Building the Kantorovich potential of four electrons on 11 sites of a honeycomb lattice

A finite lattice model has four electrons, at most two per site. Along two unit vectors at 60°, the sites are A (4,0), B (5,0), C (2,1), D (3,1), E (0,2), F (1,2), G (3,2), H (1,3), J (2,3), K (2,4), L (1,5):

        A B
     C D
  E F   G
     H J
        K
       L

The softened Coulomb pair energy 200/√(r² + 1) is rounded to w = 141, 100, 89, 71, 63, 55, 53, 45, 43 at squared distances r² = 1, 3, 4, 7, 9, 12, 13, 19, 21. A pair on one site has w = 200. The mean occupations are ρ = A 0.25, B 0.15, C 0.5, D 0.3, E 1, F 0.6, G 0.2, H 0.4, J 0.25, K 0.15, L 0.2. A plan is a mixture of configurations (lists of occupied sites) with these means, and V is the least mean repulsion of any plan. No quantum state with these occupations has less.

The pair energies are
    A   B   C   D   E   F   G   H   J   K   L
A 200 141 100 141  55  71 100  63  71  55  45
B     200  71 100  45  55  89  53  63  53  43
C         200 141 100 141 100 100  89  63  53
D             200  71 100 141  89 100  71  55
E                 200 141  63 100  71  55  53
F                     200  89 141 100  71  63
G                         200 100 141 100  71
H                             200 141 100  89
J                                 200 141 100
K                                     200 141
L                                         200

Given any potential u on the sites, call a configuration's repulsion minus its sum of u its net energy. If c is the lowest of the 880 net energies, averaging gives V ≥ c + Σ u_i ρ_i. Start from the Hartree potential Σ_j w_ij ρ_j, rounded: u = A 341, B 280, C 465, D 422, E 466, F 510, G 392, H 453, J 408, K 326, L 287. The lowest is DEFJ, with c = 583 − 422 − 466 − 510 − 408 = −1223, so V ≥ −1223 + 1726.25 = 503.25.

If every lowest configuration has at most k electrons in a set S, but ρ(S) > k, raising u on S by δ gains δ(ρ(S) − k), until a fuller configuration ties. Each step scans many sets for an S with a large gain. It lists the configurations that are lowest, then one that ties with them soonest and its present net energy.
1. S = ABCKL has ρ = 1.25 but gets none from DEFJ. AEFJ has 1 there, at 509 − 341 − 466 − 510 − 408 = −1216, so δ = 7. Now u = (348, 287, 472, 422, 466, 510, 392, 453, 408, 333, 294), c = −1223, V ≥ 512.
2. S = BL has ρ = 0.35 but gets none from AEFJ, DEFJ. BCEH has 1 there, at 469 − 287 − 472 − 466 − 453 = −1209, so δ = 14. Now u = (348, 301, 472, 422, 466, 510, 392, 453, 408, 333, 308), c = −1223, V ≥ 516.9.
3. S = CF has ρ = 1.1 but gets 1 from AEFJ, BCEH, DEFJ, DEFL. CEFJ has 2 there, at 642 − 472 − 466 − 510 − 408 = −1214, so δ = 9. Now u = (348, 301, 481, 422, 466, 519, 392, 453, 408, 333, 308), c = −1232, V ≥ 517.8.
4. S = G has ρ = 0.2 but gets none from AEFJ, BCEH, CEFJ, DEFJ, DEFL. CEGH has 1 there, at 563 − 481 − 466 − 392 − 453 = −1229, so δ = 3. Now u = (348, 301, 481, 422, 466, 519, 395, 453, 408, 333, 308), c = −1232, V ≥ 518.4.
5. S = ACDK has ρ = 1.2 but gets 1 from AEFJ, BCEH, CEFJ, CEGH, DEFJ, DEFL. DEFK has 2 there, at 509 − 422 − 466 − 519 − 333 = −1231, so δ = 1. Now u = (349, 301, 482, 423, 466, 519, 395, 453, 408, 334, 308), c = −1233, V ≥ 518.6.
6. S = ABCFGKL has ρ = 2.05 but gets at most 2 from AEFJ, BCEH, CEFJ, CEGH, DEFJ, DEFK, DEFL. CEFK has 3 there, at 571 − 482 − 466 − 519 − 334 = −1230, so δ = 3. Now u = (352, 304, 485, 423, 466, 522, 398, 453, 408, 337, 311), c = −1239, V ≥ 518.75.
7. S = ACD has ρ = 1.05 but gets 1 from AEFJ, BCEH, CEFJ, CEFK, CEGH, DEFK, DEFL. ACEH has 2 there, at 518 − 352 − 485 − 466 − 453 = −1238, so δ = 1. Now u = (353, 304, 486, 424, 466, 522, 398, 453, 408, 337, 311), c = −1240, V ≥ 518.8.

The lowest configurations can now be mixed into ρ, and such a plan attains the bound:
probability | configuration | repulsion | sum of u
0.2 | AEFJ | 55 + 71 + 71 + 141 + 71 + 100 = 509 | 1749
0.2 | CEGH | 100 + 100 + 100 + 63 + 100 + 100 = 563 | 1803
0.2 | DEFL | 71 + 100 + 55 + 141 + 53 + 63 = 483 | 1723
0.15 | BCEH | 71 + 45 + 53 + 100 + 100 + 100 = 469 | 1709
0.1 | DEFK | 71 + 100 + 71 + 141 + 55 + 71 = 509 | 1749
0.05 | ACEH | 100 + 55 + 63 + 100 + 100 + 100 = 518 | 1758
0.05 | CEFJ | 100 + 141 + 89 + 141 + 71 + 100 = 642 | 1882
0.05 | CEFK | 100 + 141 + 63 + 141 + 55 + 71 = 571 | 1811
Hence V = 0.2·509 + 0.2·563 + 0.2·483 + 0.15·469 + 0.1·509 + 0.05·518 + 0.05·642 + 0.05·571 = 518.8, which is 344.17 below the mean field, ½Σ_ij w_ij ρ_i ρ_j ≈ 862.97. Relative to that 344.17, the gap was 4.5% initially, 0.55% after step 2, 0.12% after step 4 and 0.015% after step 6.

An error in the potential leaves the bound valid, at this price:
change | a lowest configuration | change in c | change in Σ u_i ρ_i | loss
u_E + 5 | ACEH | −5 | 5 | 0
u_E − 5 | ACEH | 5 | −5 | 0
u_C + 5 | ACEH | −5 | 2.5 | 2.5
u_C − 5 | AEFJ | 0 | −2.5 | 2.5
u_D + 5 | DEFK | −5 | 1.5 | 3.5
u_D − 5 | ACEH | 0 | −1.5 | 1.5
u_J + 5 | AEFJ | −5 | 1.25 | 3.75
u_J − 5 | ACEH | 0 | −1.25 | 1.25